The first electron miniband of a GaAs/AlGaAs superlattice with two layers in 6 nm

At zero in-plane momentum, an electron's envelope u(z) has H = −(d/dz) p (d/dz) + V, with p = (38.1/m) meV nm² for a relative mass m. These model layers repeat without end:

layer | material | d (nm) | V (meV) | m
1 | Al0.3Ga0.7As | 1 | 250 | 0.092
2 | GaAs | 5 | 0 | 0.067

Enclose miniband 1 for all Bloch vectors, in meV.

All bounds are rounded outwards (lower ones down, upper ones up). Widths, gaps and percentages come from the printed bounds.

A free (Neumann) cut lets u jump, so it can only lower the levels. A hard (Dirichlet) one forces u = 0, and can only raise them. Neither leaves any dependence on the Bloch vector. Cutting all two interfaces leaves boxes with levels V + p(jπ/d)², from j = 0 if free and j = 1 if hard. Here p ≈ 414.1, 568.7 and pπ²/d² ≈ 4087, 224.5. Rounded outwards, the free levels start 0, 224 and the hard ones 225, 898.

Each level is certified by a count. A layer's solution with end values u and w gives ⟨H − E⟩ = a(u² + w²) − 2buw, where q = √(|E − V|/p), a = pq cot qd and b = pq/sin qd (hyperbolic if E < V). Adding these forms gives an exact Schur complement, a cyclic matrix in which neighbouring interfaces couple by −b (the last by +b if u is antiperiodic). So the levels below E number Σ ⌊qd/π⌋, over layers with E > V, plus that matrix's negative pivots (Wittrick–Williams).

By Floquet theory the bottom of miniband 1 is the first periodic level. At E = 35.6, with p and q unrounded in the later columns:

layer | E − V | q | qd | a | b
1 | −214.4 | 0.7195 | 0.720 | 483.246 | 380.443
2 | 35.6 | 0.2502 | 1.251 | 47.113 | 149.879

From the interface before layer 1, the diagonal is 530.359, 530.359 and the corner entry −530.322. These rounded entries have pivots 530, 0.074, of the same signs as the exact ones, so the count is 0 + 0 = 0 and the bottom is above 35.6.

The top of miniband 1 is the first antiperiodic level. At E = 141.6:

layer | E − V | q | qd | a | b
1 | −108.4 | 0.5116 | 0.512 | 449.65 | 396.60
2 | 141.6 | 0.4990 | 2.495 | −375.95 | 471.02

From the interface before layer 1, the diagonal is 73.70, 73.70 and the corner entry 74.42. These rounded entries have pivots 73.7, −1.4, of the same signs as the exact ones, so the count is 0 + 1 = 1 and the top is below 141.6.

Bisecting on the same count gives the levels for each choice of cut:

cut at | bottom ≥ | top ≤ | excess over the last row's width | time
every interface | 0 | 225 | 112% | –
middle of layer 1 only | 35.60 | 141.56 | none to these digits | 58 ms on average
middle of layer 2 only | 35 | 232 | 86% | –
no cut | 35.60 | 141.56 | – | 27 ms

With no cut, the bottom is also at most 35.61 and the top at least 141.55, so the width lies in [105.94, 105.96]. Miniband 2 starts in [231.72, 231.73], so the gap above lies in [90.16, 90.18].